Stability against breakup of charges (+2, +2, −1, −1, −1) of masses (10, 10, 1, 1, 1)

Five point charges move in continuous three-dimensional space, with H = Σ pᵢ²/2mᵢ + Σᵢ<ⱼ qᵢqⱼ/rᵢⱼ and ħ = 1. Particles 1 to 5 have charges +2, +2, −1, −1, −1 and masses 10, 10, 1, 1, 1. E is the bottom of the spectrum, at zero total momentum. No exclusion principle is imposed, as if identical particles were bosons or all had different internal states. Labels such as 13 name groups of particles. Is there a bound state, and by how much?

All bounds are rounded outwards (lower ones down, upper ones up), with T and the required −V rounded up. Percentages come from the printed numbers and, except the first trial function's, are rounded down.

By the HVZ theorem the continuum starts at the lowest breakup into two fragments. A trial energy proves binding only against lower bounds on those. A fragment with no attraction counts as 0, and a pair with attraction −g/r and ν = 1/mᵢ + 1/mⱼ has −g²/(2ν). Triples are bounded below by a verified local energy (Barta) or by their pairs, and quadruples by a splitting into triples. Upper bounds come from Gaussians or from their own breakups. Rounded outwards:
13, 14, 15, 23, 24, 25: g = 2, ν = 1.1, energy [−1.8182, −1.8181]
123, 124, 125: [−1.8210, −1.8181], not shown to be below its pair 13
134, 135, 145, 234, 235, 245: [−2.6351, −2.6300], at least 44% below its pair 13
1234, 1235, 1245: [−3.7136, −3.6363]
1345, 2345: [−2.8701, −2.7547]

The breakups, up to symmetry, are:
fragments | their charges | energy
134 + 25 | 0, +1 | [−4.4533, −4.4481]
1234 + 5 | +2, −1 | [−3.7136, −3.6363]
1345 + 2 | −1, +2 | [−2.8701, −2.7547]
123 + 45 | +3, −2 | [−1.8210, −1.8181]
345 + 12 | −3, +4 | 0
The lowest is 134 + 25.

A first trial function is exp(−Σ aᵢⱼrᵢⱼ²), with a₁₃ = a₁₄ = a₁₅ = a₂₃ = a₂₄ = a₂₅ = 0.30 and the rest zero. Its kinetic energy is (3/2)Σaν ≈ (3/2)(6 × 0.30 × 1.1) ≈ 2.97. Each ⟨1/r⟩ is √(8/(πΩ)), where Ω is the pair's resistance in a network of conductances aᵢⱼ: Ω₁₂ = 2.222, Ω₁₃ = Ω₁₄ = Ω₁₅ = Ω₂₃ = Ω₂₄ = Ω₂₅ = 2.222, Ω₃₄ = Ω₃₅ = Ω₄₅ = 3.333. The potential energy is 4 × 1.071 − 12 × 1.071 + 3 × 0.8741 ≈ −5.95. The total, about −2.98, is 33% short of −4.4533.

Sums of such Gaussians, symmetrized and with every aᵢⱼ locally optimized as a random search adds terms, under a growing cap on their widths, give in ball arithmetic the upper bounds U. Margins are relative, and rounded down.
Gaussians | U | margin below −4.4533 | below −4.4481 (no proof) | seconds
1 | −4.19 | −5.92% | −5.81% | 0.04
4 | −4.77 | 7.11% | 7.23% | 0.3
12 | −4.87 | 9.35% | 9.48% | 1.2
35 | −4.8974 | 9.97% | 10.1% | 3.4
100 | −4.9005 | 10.0% | 10.1% | 13
300 | −4.9008 | 10.0% | 10.1% | 91

U first passes −4.4533 with four Gaussians. The system is bound, by at least 0.447. A separate splitting of H into triples gives E ≥ −6.593, so the binding energy is at most 2.15.

In the last trial state (⟨1/r⟩ is rounded so as to raise the energy, and ⟨r⟩ is uncertified):
pairs | qᵢqⱼ | ⟨1/r⟩ | ⟨r⟩ | ⟨r⟩ of the pair alone
12 | +4 | 0.80982 | 1.38 | –
13, 14, 15, 23, 24, 25 | −2 | 1.3078 | 1.16 | 0.825
34, 35, 45 | +1 | 0.88451 | 1.49 | –
Its potential energy is thus V ≤ −9.8007, and its kinetic energy is found to be T ≤ 2.6423/m₁ + 2.6423/m₂ + 1.4575/m₃ + 1.4575/m₄ + 1.4575/m₅. For other masses the same state, best dilated, gives E ≤ −V²/(4T). That proves binding if it's below each breakup whose fragments don't have opposite charges, since a 1/r tail binds any that do. For a fragment of three or more, lighter particles keep the lower bound, and ones f times as heavy at worst multiply it by f. For example:
change | T | E ≤ | those breakups ≥ | verdict
m₁ × 0.8 | 4.9671 | −4.834 | −4.454 (134 + 25) | bound
m₁ × 1.25 | 4.8482 | −4.953 | −5.113 (134 + 25) | undecided
m₃ × 0.8 | 5.2654 | −4.560 | −4.454 (134 + 25) | bound
m₃ × 1.25 | 4.6095 | −5.209 | −5.113 (134 + 25) | bound
m₁ and m₂ × 0.8 | 5.0331 | −4.771 | −4.413 (13 + 245) | bound
m₁ and m₂ × 1.25 | 4.7953 | −5.007 | −5.146 (13 + 245) | undecided
m₃, m₄ and m₅ × 0.8 | 5.9941 | −4.006 | −4.117 (13 + 245) | undecided
m₃, m₄ and m₅ × 1.25 | 4.0265 | −5.963 | −5.517 (13 + 245) | bound
At the original masses it's enough that −V ≥ 9.3436 > √(4 × 4.9010 × 4.4533). The repulsions add up to at most 5.893 and can only raise thresholds, so they could all be 7.7% stronger.